Ground-state phase diagram of the 3-state Potts model on the chain

The infinite chain has a site at every integer x, and R is the distance between two sites. Each site has one of 3 colours s, and H = Σ J δ(sᵢ, sⱼ), counting each pair once, with couplings labelled by symmetry class.

class | R² | example | pairs per site
1 | 1 | 0 to 1 | 1
2 | 4 | 0 to 2 | 1
4 | 16 | −3 to 1 | 1

Bound the ground-state energy per site, E₀, for all real J₁, J₂ and J₄.

With spatial averages P = ⟨δ(sᵢ, sⱼ)⟩, the energy per site is E = J₁P₁ + J₂P₂ + J₄P₄. An inequality that holds in every state of a small cluster can be averaged over all the cluster's symmetry images. That makes it a linear constraint on these moments in any configuration, periodic or not. Below, a, b, c, … are the values on a cluster's sites, in order, and brackets give the classes of their pairs.

On the straight row a at 0, b at 1, c at 2 [ab, bc in class 1; ac in 2], weights 1, −1, 1 give ⟨Σ N²⟩ = 3 − 4P₁ + 2P₂ ≥ 1, or L₁ = 1 − 2P₁ + P₂ ≥ 0. Here N is the total weight of the sites of one colour, and 3 integers with a given sum have the least Σ N² when as equal as possible.
On the straight row a at −2, b at 0, c at 2 [ab, bc in 2; ac in 4], weights 1, −1, 1 give ⟨Σ N²⟩ = 3 − 4P₂ + 2P₄ ≥ 1, or L₂ = 1 − 2P₂ + P₄ ≥ 0.
On the straight row −3, 0, 1 [bc in 1; ab in a further class 3, with R² = 9; ac in 4], weights −1, 1, 1 give ⟨Σ N²⟩ = 3 + 2P₁ − 2P₄ − 2P₃ ≥ 1, or 1 + P₁ − P₄ − P₃ ≥ 0. On the straight row a at −1, b at 0, c at 1, d at 2 [ab, bc, cd in 1; ac, bd in 2; ad in 3], unit weights give ⟨Σ N²⟩ = 4 + 6P₁ + 4P₂ + 2P₃ ≥ 4+1+1, or −1 + 3P₁ + 2P₂ + P₃ ≥ 0. Adding these two cancels P₃ and leaves L₃ = 4P₁ + 2P₂ − P₄ ≥ 0.

These, with the obvious P₁ ≥ 0, P₂ ≥ 0, P₄ ≥ 0 and 1 − P₄ ≥ 0, enclose a polytope with 9 vertices. As E is linear, its least value at a vertex bounds E₀ from below.

vertex | k with Lₖ = 0 | P₁ | P₂ | P₄ | E
I | 1, 2 | 1 | 1 | 1 | J₁ + J₂ + J₄
II | 2 | 0 | 1 | 1 | J₂ + J₄
III | 3 | 0 | 0 | 0 | 0
IV | 1 | 1/2 | 0 | 1 | (J₁ + 2J₄)/2
V | 3 | 1/4 | 0 | 1 | (J₁ + 4J₄)/4
VI | 3 | 0 | 1/2 | 1 | (J₂ + 2J₄)/2
VII | 1 | 1/2 | 0 | 0 | J₁/2
VIII | 1, 2 | 3/4 | 1/2 | 0 | (3J₁ + 2J₂)/4
IX | 2 | 0 | 1/2 | 0 | J₂/2

Periodic structures realize these:
I: colour 1 everywhere.
II: colour 1 where x ≡ 0 mod 2; otherwise colour 2 (2-site cell).
III: colour 1 where x ≡ 0 mod 3; colour 2 for 1; otherwise colour 3 (3-site cell).
IV: colour 1 where x ≡ 0, 1 mod 4; otherwise colour 2 (4-site cell).
V: colour 1 where x ≡ 0 mod 4; colour 2 for 1; otherwise colour 3 (4-site cell).
VI: colour 1 where x ≡ 0 mod 4; colour 2 for 2; otherwise colour 3 (4-site cell).
VII: colour 1 where x ≡ 0, 1 mod 6; colour 2 for 2, 3; otherwise colour 3 (6-site cell).
VIII: colour 1 where x ≡ 0, 1, 2, 3 mod 8; otherwise colour 2 (8-site cell).
IX: colour 1 where x ≡ 0, 2, 5, 7 mod 12; colour 2 for 1, 3, 8, 10; otherwise colour 3 (12-site cell).

As all 9 are realized, the bound is always exact. A realized vertex is a ground state wherever no adjacent vertex (in brackets) is lower, for example:
III: J₁ + 4J₄ ≥ 0 (V), J₂ + 2J₄ ≥ 0 (VI), J₁ ≥ 0 (VII), J₂ ≥ 0 (IX).
IV: J₁ + 2J₂ ≥ 0 (I), J₁ ≤ 0 (V), J₄ ≤ 0 (VII).
V: J₁ + 4J₄ ≤ 0 (III), J₁ ≥ 0 (IV), 2J₂ ≥ J₁ (VI).
VI: J₂ ≥ 0 (II), J₂ + 2J₄ ≤ 0 (III), J₁ ≥ 2J₂ (V).
VII: J₁ ≤ 0 (III), J₄ ≥ 0 (IV), J₁ + 2J₂ ≥ 0 (VIII).
VIII: J₁ + 2J₂ + 4J₄ ≥ 0 (I), J₁ + 2J₂ ≤ 0 (VII), J₁ ≤ 0 (IX).
IX: J₂ + 2J₄ ≥ 0 (II), J₂ ≤ 0 (III), J₁ ≥ 0 (VIII).

The last table starts from the box in which each moment has its own range, and admits the Lₖ by cluster size. It counts the region's vertices and those that a structure realizes. The searches whose results were kept took 0.02 s, with candidate clusters and inequalities already listed.

inequalities | vertices | realized | relative volume
none | 8 | 3 | 2.00
up to 3 sites | 8 | 7 | 1.04
up to 4 sites | 9 | 9 | 1.00